The order of the low levels of BH₃⁶⁺ (line, R = 1.25 bohr)

Two electrons move in the continuum around fixed nuclei: H(1), B, H(2) and H(3) lie on a line in that order, with spacing R, where R = 1.25. In atomic units Ĥ = h₁ + h₂ + 1/r₁₂, with h = −∇²/2 − 1/r_H(1) − 5/r_B − 1/r_H(2) − 1/r_H(3). Energies omit the nuclear repulsion, 1/1.25 + 2·5/1.25 + 1/2.5 + 5/2.5 + 1/3.75 ≈ 11.467. The point group is C∞v, of whose rotations about the z axis only multiples of 45° are used to sort the states. Levels are numbered 1¹Σ⁺, 2¹Σ⁺, … in each sector. How much of their order can be proved?

Bounds are rounded outwards (lower ones down, upper ones up). Gaps come from the printed numbers.

The states of h below −1.55 are counted by the eigenvalues above 1 of its Birman–Schwinger kernel. Expanding that in 2024 Sturmians, with a bound on the rest, shows that eigenvalue number 31 is at most 0.978, so there are only 30: 10×σ + 6×π + 3×δ + φ. Gaussian orbitals |i⟩ approximate those, and 7×σ + 3×π + δ more allow for correlation. Bounds on their residuals prove h ≥ Σ eᵢ|i⟩⟨i| − 1.55(1 − P), where P projects on all 45. These are the main ones used below, with their radius about the centre of charge, their mean inverse distance from each kind of centre (which shows where they sit) and their e:

orbital | √⟨r²⟩ | ⟨1/r_H(1)⟩ | ⟨1/r_B⟩ | ⟨1/r_H(2)⟩ | ⟨1/r_H(3)⟩ | e
1σ | 0.466 | 0.80 | 5.00 | 0.80 | 0.40 | −14.511
2σ | 1.02 | 0.70 | 1.21 | 1.34 | 0.54 | −5.541
3σ | 1.35 | 1.17 | 1.29 | 0.65 | 0.36 | −5.119
1π | 1.06 | 0.69 | 1.32 | 0.72 | 0.39 | −4.906
4σ | 1.7 | 0.49 | 0.77 | 1.02 | 0.96 | −3.624
5σ | 1.9 | 0.87 | 0.72 | 0.66 | 0.54 | −3.113
2π | 1.7 | 0.56 | 0.68 | 0.72 | 0.49 | −3.022
1δ | 1.8 | 0.51 | 0.67 | 0.54 | 0.36 | −2.722
6σ | 2.4 | 0.67 | 0.70 | 0.46 | 0.34 | −2.636

Without repulsion a configuration has its bare energy, the sum of its e. A state with an electron outside P is only known to lie above −14.511 − 1.55 = −16.061, a ceiling on every bound from these orbitals. Bazley's projection restores part of the repulsion: by Cauchy–Schwarz, 1/r₁₂ is at least the operator that is (Q r₁₂ Q)⁻¹ on a set Q of configurations and 0 elsewhere, so that replacement lowers every level. Here Q holds all 2025 products, and the true Ĥ in the same space gives upper bounds (35 s). Each gap is relative to the level's distance below the one-electron ion at −14.501.

level | leading configuration (uncertified) | its bare energy | lower | upper | gap
1¹Σ⁺ | (1σ)² 98% | −14.511 − 14.511 = −29.022 | −26.260 | −26.023 | 2.1%
1³Σ⁺ | 1σ 2σ 95% | −14.511 − 5.541 = −20.052 | −19.045 | −19.025 | 0.44%
2¹Σ⁺ | 1σ 2σ 94% | −14.511 − 5.541 = −20.052 | −18.958 | −18.921 | 0.84%
2³Σ⁺ | 1σ 3σ 95% | −14.511 − 5.119 = −19.630 | −18.676 | −18.656 | 0.48%
3¹Σ⁺ | 1σ 3σ 94% | −14.511 − 5.119 = −19.630 | −18.542 | −18.492 | 1.3%
1³Π | 1σ 1π 97% | −14.511 − 4.906 = −19.417 | −18.310 | −18.286 | 0.63%
1¹Π | 1σ 1π 95% | −14.511 − 4.906 = −19.417 | −18.209 | −18.164 | 1.2%
3³Σ⁺ | 1σ 4σ 94% | −14.511 − 3.624 = −18.135 | −17.481 | −17.460 | 0.71%
4¹Σ⁺ | 1σ 4σ 91% | −14.511 − 3.624 = −18.135 | −17.435 | −17.400 | 1.2%
4³Σ⁺ | 1σ 5σ 93% | −14.511 − 3.113 = −17.624 | −16.976 | −16.953 | 0.94%
5¹Σ⁺ | 1σ 5σ 91% | −14.511 − 3.113 = −17.624 | −16.962 | −16.937 | 1.0%
2³Π | 1σ 2π 96% | −14.511 − 3.022 = −17.533 | −16.901 | −16.878 | 0.97%
2¹Π | 1σ 2π 96% | −14.511 − 3.022 = −17.533 | −16.895 | −16.871 | 1.0%
1³Δ | 1σ 1δ 96% | −14.511 − 2.722 = −17.233 | −16.618 | −16.593 | 1.2%
1¹Δ | 1σ 1δ 96% | −14.511 − 2.722 = −17.233 | −16.616 | −16.591 | 1.2%
5³Σ⁺ | 1σ 6σ 92% | −14.511 − 2.636 = −17.147 | −16.577 | −16.556 | 1.0%

The same calculation puts every other level at −16.536 or above, so exactly 5·1 + 3·2 + 5·3 + 3·6 = 44 states lie lower, counting each level's spin and spatial degeneracy. The proved order is 1¹Σ⁺ < 1³Σ⁺ < 2¹Σ⁺ < 2³Σ⁺ < 3¹Σ⁺ < 1³Π < 1¹Π < 3³Σ⁺ < 4¹Σ⁺ < {4³Σ⁺, 5¹Σ⁺} < {2³Π, 2¹Π} < {1³Δ, 1¹Δ} < 5³Σ⁺, with overlapping enclosures in braces.

Separate Temple–Lehmann bounds with correlated Gaussians narrow 1¹Σ⁺ to [−26.0331912, −26.0331714], 1³Σ⁺ to [−19.02868, −19.02648], 2¹Σ⁺ to [−18.92404, −18.92315], 3¹Σ⁺ to [−18.4960, −18.4947] and 1³Π to [−18.28908, −18.28798].

Where one configuration makes up at least half of both a triplet and a singlet of the same symmetry, the best of these enclosures test Hund's rule. The means are those of the pure configuration in each spin:

configuration | levels | ⟨r₁₂⟩ | ⟨1/r₁₂⟩ | singlet − triplet | lower level
1σ 2σ | 1³Σ⁺, 2¹Σ⁺ | 1.11, 1.06 | 1.08, 1.24 | [0.10244, 0.10553] | triplet
1σ 3σ | 2³Σ⁺, 3¹Σ⁺ | 1.18, 1.16 | 0.990, 1.21 | [0.1600, 0.1813] | triplet
1σ 1π | 1³Π, 1¹Π | 1.02, 0.958 | 1.18, 1.37 | [0.07898, 0.12508] | triplet
1σ 4σ | 3³Σ⁺, 4¹Σ⁺ | 1.79, 1.79 | 0.695, 0.760 | [0.025, 0.081] | triplet
1σ 5σ | 4³Σ⁺, 5¹Σ⁺ | 1.82, 1.82 | 0.690, 0.728 | [−0.009, 0.039] | undecided
1σ 2π | 2³Π, 2¹Π | 1.72, 1.72 | 0.677, 0.688 | [−0.017, 0.030] | undecided
1σ 1δ | 1³Δ, 1¹Δ | 1.74, 1.74 | 0.666, 0.671 | [−0.023, 0.027] | undecided